Lowest level of a quantum-well structure with 100 meV barriers

In this cross-section the outer rectangles reach to infinity. The inner columns are 5, 8 and 3 nm wide, and the inner rows, from the top, 8 and 5 nm high.

  1   [2]   3    4    5
 [6]  [7]  [8]  [9] [10]
 11  [12] [13] [14]  15
 16   17  [18]  19   20

Brackets mark the well material, with V = 0 and effective mass m = 0.06. Elsewhere V = 100 meV and m = 0.067. Bound the lowest level E of −∇·c∇ + V in the plane, where c = (38.1/m) meV·nm², and its binding energy below the continuum of the quantum wells. Where is the coarse lower bound's slack?

Bounds, including those on the binding energy, are rounded outwards (lower ones down, upper ones up). Gaps and binding energies come from the printed bounds.

In meV and nm, c = 635.0 in the well and 568.7 outside. Motion along any one column or row costs at least that line's one-dimensional lowest level ε.

line | well widths | ε ≥
column 1, 6, 11, 16 | 8 nm | 33.8
column 2, 7, 12, 17 | unbounded | 0
column 3, 8, 13, 18 | unbounded | 0
column 4, 9, 14, 19 | 13 nm | 18.3
column 5, 10, 15, 20 | 8 nm | 33.8
row 1, 2, 3, 4, 5 | 5 nm | 53.3
row 6, 7, 8, 9, 10 | unbounded | 0
row 11, 12, 13, 14, 15 | 16 nm | 13.6
row 16, 17, 18, 19, 20 | 8 nm | 33.8

The outermost lines put the continuum's edge between 33.8493 and 33.8494. With ε as the potential along the other axis, and the smaller c throughout, the adiabatic bound is E ≥ 10.8 by columns and 16.9 by rows. Hard walls around a 16×13 nm rectangle give E ≤ 635.0×425π²/43264 ≤ 61.6, too high to show binding.

Hersch's method gives each shared border its own number p, and adds p∫ψ² over that border to the energy on one side and −p∫ψ² on the other, which changes nothing in total. Each rectangle then separates into intervals with these Robin coefficients at their ends (c∂ψ/∂n + pψ = 0), and E is at least the lowest rectangle's level. The table gives each interval's two coefficients and its ground state, with rounded constants and coordinates measured within the rectangle, and adds up the exact levels, each rounded down.

rectangle | x ends: ground state | y ends: ground state | level ≥
1 | (open, −124): exp(0.218x) | (−170, open): exp(−0.299y) | 100 − 27.1 − 50.9 = 22.0
2 | (124, 94): cos(0.244x − 0.67) | (−102, open): exp(−0.161y) | 37.8 − 16.4 = 21.4
3 | (−94, 8): cosh(0.182(8−x) + 0.078) | (−184, open): exp(−0.324y) | 100 − 18.8 − 59.6 = 21.6
4 | (−8, 46): cos(0.141x + 0.10) | (−226, open): exp(−0.397y) | 100 + 11.2 − 89.9 = 21.3
5 | (−46, open): exp(−0.0809x) | (−206, open): exp(−0.362y) | 100 − 3.8 − 74.7 = 21.5
6 | (open, −72): exp(0.113x) | (152, 170): cos(0.216y − 0.84) | −8.2 + 29.6 = 21.4
7 | (72, −14): cos(0.117x − 0.77) | (28, 102): cos(0.143y − 0.30) | 8.6 + 12.9 = 21.5
8 | (14, 48): cos(0.104x − 0.21) | (12, 184): sin(0.152(8−y) + 0.48) | 6.9 + 14.5 = 21.4
9 | (−48, 74): sin(0.0682(3−x) + 0.53) | (28, 226): sin(0.172(8−y) + 0.45) | 2.9 + 18.7 = 21.6
10 | (−74, open): exp(−0.117x) | (132, 206): cos(0.218y − 0.76) | −8.7 + 30.1 = 21.4
11 | (open, −146): exp(0.257x) | (144, −152): cosh(0.268y + 1.8) | 100 − 37.5 − 41.0 = 21.5
12 | (146, −40): sin(0.121x + 0.49) | (140, −28): sin(0.140y + 0.57) | 9.3 + 12.4 = 21.7
13 | (40, 68): cos(0.137x − 0.43) | (76, −12): cos(0.124y − 0.77) | 11.8 + 9.6 = 21.4
14 | (−68, 162): sin(0.138(3−x) + 0.50) | (114, −28): cos(0.125y − 0.96) | 12.1 + 9.8 = 21.9
15 | (−162, open): exp(−0.285x) | (110, −132): cosh(0.237y + 1.2) | 100 − 46.2 − 31.9 = 21.9
16 | (open, −154): exp(0.271x) | (open, −144): exp(0.253y) | 100 − 41.8 − 36.5 = 21.7
17 | (154, −158): cosh(0.278x + 2.1) | (open, −140): exp(0.246y) | 100 − 44.1 − 34.5 = 21.4
18 | (158, 178): cos(0.219x − 0.85) | (open, −76): exp(0.120y) | 30.5 − 9.1 = 21.4
19 | (−178, 180): sinh(0.312(3−x) + 2.5) | (open, −114): exp(0.200y) | 100 − 55.5 − 22.9 = 21.6
20 | (−180, open): exp(−0.317x) | (open, −110): exp(0.193y) | 100 − 57.0 − 21.3 = 21.7

Hence E ≥ 21.3, set by rectangle 4. Subdividing tightens this. Each row below uses the optimal p on its grid for the lower bound, and Rayleigh–Ritz with piecewise biquadratic functions for the upper one. Those end in exponential tails.

parts per inner side | per open side | numbers p | lower | upper | gap/binding | time
1 | 1 | 31 | 21.58 | 23.21 | 14% | 8 ms
2 | 2 | 142 | 22.00 | 22.37 | 3.2% | 20 ms
4 | 4 | 604 | 22.128 | 22.180 | 0.45% | 70 ms
8 | 8 | 2488 | 22.159 | 22.172 | 0.11% | 0.3 s
16 | 17 | 10676 | 22.1686 | 22.1716 | 0.026% | 1.9 s

It binds by 11.6777 to 11.6808 meV (the table divides by the first), where the adiabatic bound allows 17.0 and the certificate 12.6.

With undivided rectangles, the best p makes all 20 levels equal, and their Lagrange multipliers act as probabilities. On the best trial state the 20 inequalities have a total slack of 22.1716 − 21.58 ≈ 0.59. The shares, uncertified, are:

rectangle | multiplier | trial probability | slack
8 | 24.4% | 25.7% | 5.1%
13 | 16.6% | 16.9% | 4.3%
7 | 13.0% | 13.3% | 7.8%
18 | 9.3% | 8.7% | 6.2%
6 | 7.8% | 6.9% | 7.2%
12 | 6.0% | 5.9% | 6.5%
9 | 5.2% | 5.4% | 2.9%
10 | 5.4% | 5.0% | 6.9%
14 | 2.9% | 2.8% | 3.1%
2 | 2.6% | 2.1% | 4.8%
3 | 1.4% | 1.5% | 8.9%
17 | 1.1% | 1.2% | 9.4%
11 | 1.0% | 1.1% | 9.1%
15 | 0.9% | 1.0% | 8.7%
19 | 0.8% | 0.8% | 3.1%
1 | 0.8% | 0.8% | 4.8%
4 | 0.2% | 0.3% | 0.5%
the other three together | 0.6% | 0.6% | 0.7%